Lowest level of a polyomino of 15 squares with repulsive, free and hard walls

· · A · · · ·
· · B · · C ·
D E F G H I J
· K L M N · ·
· · · O · · ·

In the union of these 15 unit squares, a particle has the energy ∫|∇ψ|² + ∮αψ², so that ∂ψ/∂n + αψ = 0 on the boundary. Here α = ∞ (hard, ψ = 0) along the right of J; α = 0 (free, or Neumann) along the top of DE, the right of AB and the right of C; and α = 1 on every other wall. Bound the lowest eigenvalue λ, in the continuum. How does λ respond to a change of one wall?

Bounds are rounded outwards (lower ones down, upper ones up). Gaps come from the printed bounds.

Along a straight run of squares, the energy per unit probability is at least the lowest level of an interval with the same length and end coefficients.

direction | runs | length | α at the ends | level ≥
along x | A, B, C | 1 | 0, 1 | 0.740
along x | DEFGHIJ | 7 | 1, ∞ | 0.156
along x | KLMN | 4 | 1, 1 | 0.289
along x | O | 1 | 1, 1 | 1.707
along y | ABFL | 4 | 1, 1 | 0.289
along y | CI, HN | 2 | 1, 1 | 0.740
along y | D | 1 | 0, 1 | 0.740
along y | EK | 2 | 0, 1 | 0.289
along y | GMO | 3 | 1, 1 | 0.434
along y | J | 1 | 1, 1 | 1.707

No square's two runs are cheaper than E's, so slicing gives λ ≥ 0.445.

From above, try a piecewise bilinear ψ with these corner values:

 ·  ·  5  8  ·  ·  ·  ·
 ·  ·  9 15  ·  1  3  ·
10 18 18 17  9  5  3  0
 6 13 20 19 14  7  2  0
 ·  7 12 11  9  5  ·  ·
 ·  ·  ·  3  4  ·  ·  ·

Summed over A to O, ∫|∇ψ|² = (312 + 268 + 40 + 460 + 136 + 30 + 336 + 264 + 84 + 40 + 514 + 390 + 336 + 264 + 264)/6 = 623 and ∫ψ² = (3234 + 7954 + 340 + 5200 + 10768 + 12336 + 7998 + 2886 + 690 + 76 + 6340 + 8844 + 6486 + 2886 + 1770)/36 = 6484/3. The integral of ψ² is 3700/3 where α = 1. So λ ≤ 5569/6484 ≤ 0.8589.

Hersch's method gives each shared edge its own number p, and adds p∫ψ² over that edge to the energy on one side and −p∫ψ² on the other, which changes nothing in total. Each square then separates into intervals with these Robin coefficients at their ends (α at walls), and λ is at least the lowest square's level. The table gives each interval's two coefficients and its ground state, with rounded constants and coordinates measured within the square, and adds up the exact levels, each rounded down.

square | x ends: ground state | y ends: ground state | level ≥
A | (1, 0): cos(0.860(1−x)) | (−0.48, 1): sin(0.185(1−y) + 0.18) | 0.740 + 0.034 = 0.774
B | (1, 0): cos(0.860(1−x)) | (−0.3, 0.48): sin(0.184(1−y) + 0.37) | 0.740 + 0.033 = 0.773
C | (1, 0): cos(0.860(1−x)) | (−0.48, 1): sin(0.185(1−y) + 0.18) | 0.740 + 0.034 = 0.774
D | (1, −0.48): sin(0.185x + 0.18) | (1, 0): cos(0.860(1−y)) | 0.034 + 0.740 = 0.774
E | (0.48, 0.02): cos(0.659x − 0.63) | (0.38, 0): cos(0.580(1−y)) | 0.434 + 0.336 = 0.770
F | (−0.02, 0.37): cos(0.553x + 0.036) | (0.19, 0.3): cos(0.684y − 0.27) | 0.306 + 0.468 = 0.774
G | (−0.37, 0.46): sinh(0.279(1−x) + 0.70) | (0.09, 1): cos(0.923y − 0.097) | −0.078 + 0.851 = 0.773
H | (−0.46, 0.81): sinh(0.142(1−x) + 0.18) | (0.04, 1): cos(0.889y − 0.045) | −0.021 + 0.790 = 0.769
I | (−0.81, 1.29): sinh(0.699(1−x) + 0.61) | (1, 0.48): cos(1.13y − 0.73) | −0.490 + 1.271 = 0.781
J | (−1.29, ∞): sinh(0.960(1−x)) | (1, 1): cos(1.31y − 0.65) | −0.923 + 1.707 = 0.784
K | (1, −0.12): cos(0.763x − 0.92) | (1, −0.38): sin(0.445y + 0.42) | 0.582 + 0.198 = 0.780
L | (0.12, 0.18): cos(0.540x − 0.22) | (1, −0.19): cos(0.696y − 0.96) | 0.291 + 0.484 = 0.775
M | (−0.18, 0.45): cos(0.416x + 0.41) | (0.97, −0.09): cos(0.779y − 0.89) | 0.173 + 0.606 = 0.779
N | (−0.45, 1): sin(0.291(1−x) + 0.28) | (1, −0.04): cos(0.830y − 0.88) | 0.084 + 0.688 = 0.772
O | (1, 1): cos(1.31x − 0.65) | (1, −0.97): sinh(0.965y + 2.0) | 1.707 − 0.932 = 0.775

Hence λ ≥ 0.769, set by H. Subdividing tightens this. Each row below uses the optimal p on its grid for the lower bound, and Rayleigh–Ritz with piecewise biquadratic functions for the upper one. Graded parts grow as 1:3:5:… from both ends.

parts per side | numbers p | functions | lower | upper | gap/upper | time
1 | 17 | 84 | 0.774 | 0.800 | 3.3% | 6 ms
2 equal | 94 | 288 | 0.786 | 0.797 | 1.4% | 10 ms
4 graded | 428 | 1056 | 0.7919 | 0.7949 | 0.38% | 30 ms
8 graded | 1816 | 4032 | 0.79380 | 0.79458 | 0.098% | 0.1 s
16 graded | 7472 | 15744 | 0.79433 | 0.79454 | 0.026% | 0.8 s

With a single wall changed, the same two methods give these enclosures of λ, for seven of the 20 walls.

wall | α | lower | upper
right of J | ∞ → 0 | 0.7918 | 0.7923
top of DE | 0 → ∞ | 1.043 | 1.050
right of C | 0 → ∞ | 0.7987 | 0.7992
right of AB | 0 → ∞ | 0.9682 | 0.9753
top of A | 1 → 0 | 0.7419 | 0.7423
bottom of KL | 1 → 0 | 0.6229 | 0.6235
right of O | 1 → 0 | 0.7707 | 0.7711